Handy–Bessis bounds for a planar rotor in the potential −5 sin 2φ − 4 cos 3φ

A planar rotor has H = n² + V in units of its rotational constant, with V = −5 sin 2φ − 4 cos 3φ and n = −i d/dφ on functions of period 2π. V has a local minimum of −8.56 at φ ≈ −2.19; a local minimum of −5.33 at φ ≈ 0.267; a local minimum of −0.329 at φ ≈ 1.82; a local maximum of 0.329 at φ ≈ 1.32; a local maximum of 5.33 at φ ≈ 2.87; a local maximum of 8.56 at φ ≈ −0.954. Bound the lowest level, E₀.

Bounds, including derived ones, are rounded outwards (lower ones down, upper ones up). Widths come from the printed numbers.

The lowest state has no node, so cₜ = ∫ψ cos tφ dφ and sₜ = ∫ψ sin tφ dφ are the moments of a positive measure. For a test function h, (H − E)h = R with
  R = −h″ + (−5 sin 2φ − 4 cos 3φ − E)h.
At E = E₀, ∫Rψ dφ = 0. Taking h = cos tφ and sin tφ gives
  −2cₜ₊₃ + [t² − E]cₜ − 2cₜ₋₃ − 2.5sₜ₊₂ + 2.5sₜ₋₂ = 0
  2.5cₜ₊₂ − 2.5cₜ₋₂ − 2sₜ₊₃ + [t² − E]sₜ − 2sₜ₋₃ = 0
With c₀ = 1, in terms of E, c₁, s₁, c₂, s₂ and s₃,
  c₃ = −0.25E − 1.25s₂
  s₄ = (−5E − 20c₁ + 8s₁ − 8Es₁ − 9s₂)/16
  c₄ = 0.5c₁ − 0.5Ec₁ − 1.25s₁ − c₂ − 1.25s₃
  s₅ = (−20 + 10c₁ − 10Ec₁ − 9s₁ − 20c₂ + 32s₂ − 8Es₂ − 25s₃)/16
  c₅ = (25E + 36c₁ − 40s₁ + 40Es₁ + 128c₂ − 32Ec₂ + 45s₂)/64

Their Toeplitz matrix must be positive. Where that fails, some h has R > 0, which the integral above forbids at E₀. At E = −6,
  h = 20 + 15 cos φ + 15 sin φ + 10 sin 2φ + cos 3φ
  h″ = −15 cos φ − 15 sin φ − 40 sin 2φ − 9 cos 3φ
  R = 93 + 67.5 cos φ + 90 sin φ − 30 cos 2φ + 30 sin 2φ − 27.5 cos 3φ − 37.5 sin 3φ − 5 cos 4φ − 30 sin 4φ − 22.5 sin 5φ − 2 cos 6φ
R is positive, with minimum 1.0 at φ ≈ −2.16. As h > 0 too, the local energy E + R/h exceeds E, and E₀ > −6 (Barta).
The table has the best bounds found as more moments are used, each with an exactly checked h. Diagonalization guides the search for E. The interval's width is relative to the first excitation energy, E₁ − E₀ ≈ 2.05.

moments up to | matrix size | E₀ | width | seconds
harmonic 4 | 5 | [−8.1, 5.5] | 6.6 | 0.04
harmonic 6 | 7 | [−5.3, −0.03] | 2.6 | 0.04
harmonic 8 | 9 | [−4.25, −3.2] | 0.51 | 0.05
harmonic 10 | 11 | [−3.97, −3.83] | 0.068 | 0.07
harmonic 12 | 13 | [−3.908, −3.892] | 0.0078 | 0.1
harmonic 14 | 15 | [−3.9007, −3.8994] | 6.3×10⁻⁴ | 0.1
harmonic 16 | 17 | [−3.900096, −3.900017] | 3.9×10⁻⁵ | 0.2
harmonic 20 | 21 | [−3.90005654, −3.90005635] | 9.3×10⁻⁸ | 0.4

E₀ is concave in the coefficient of sin 2φ in V, with slope ⟨sin 2φ⟩. The same method gives E₀ ≥ −4.0499815 at −5.2 and E₀ ≥ −3.7507934 at −4.8. The chords to E₀ ≤ −3.90005635 at −5 put ⟨sin 2φ⟩ in [0.7463, 0.7497], and diagonalization gives 0.7480.

Perturbation theory about the free rotor multiplies its lowest state by 1 + h₁ + h₂ + …, with
  h₁ = (45 sin 2φ + 16 cos 3φ)/36
  h₂ = (−187200 sin φ − 10125 cos 4φ + 7488 sin 5φ + 1280 cos 6φ)/51840
Its energy term vanishes at orders 3 and 5. Its partial sums, of the terms as rounded, compare with the best bounds on E₀ as follows.

order | energy term | sum | (sum − nearer bound)/(E₁ − E₀)
0 and 1 | 0 | 0 | 1.9
2 | −289/72 ≈ −4.014 | −4.014 | −0.056
4 | ≈ −3.565 | −7.579 | −1.8
6 | ≈ −20.960 | −28.539 | −12

Let E* be the lowest level for V = −5 sin 2φ − 2 cos 3φ. With test functions h,
  R = −h″ + (−5 sin 2φ − 2 cos 3φ − E)h
  −cₜ₊₃ + [t² − E]cₜ − cₜ₋₃ − 2.5sₜ₊₂ + 2.5sₜ₋₂ = 0
  2.5cₜ₊₂ − 2.5cₜ₋₂ − sₜ₊₃ + [t² − E]sₜ − sₜ₋₃ = 0
  c₃ = −0.5E − 2.5s₂
  s₄ = −1.25E − 2.5c₁ + s₁ − Es₁ − 5.25s₂
  c₄ = c₁ − Ec₁ − 2.5s₁ − c₂ − 2.5s₃
At E = −4.3,
  h = 22 + 16 cos φ + 16 sin φ + 10 sin 2φ + cos 3φ
  h″ = −16 cos φ − 16 sin φ − 40 sin 2φ − 9 cos 3φ
  R = 68.6 + 44.8 cos φ + 57.3 sin φ − 16 cos 2φ − 11 sin 2φ + 9.3 cos 3φ − 40 sin 3φ + 9 cos 4φ − 16 sin 4φ − 12.5 sin 5φ − cos 6φ
R is positive, with minimum 0.38 at φ ≈ −2.22. Also h > 0, so E* > −4.3.
Moments up to harmonic 20 put E* in [−2.88713749, −2.88713747], and E* − E₀ in [1.01291886, 1.01291907].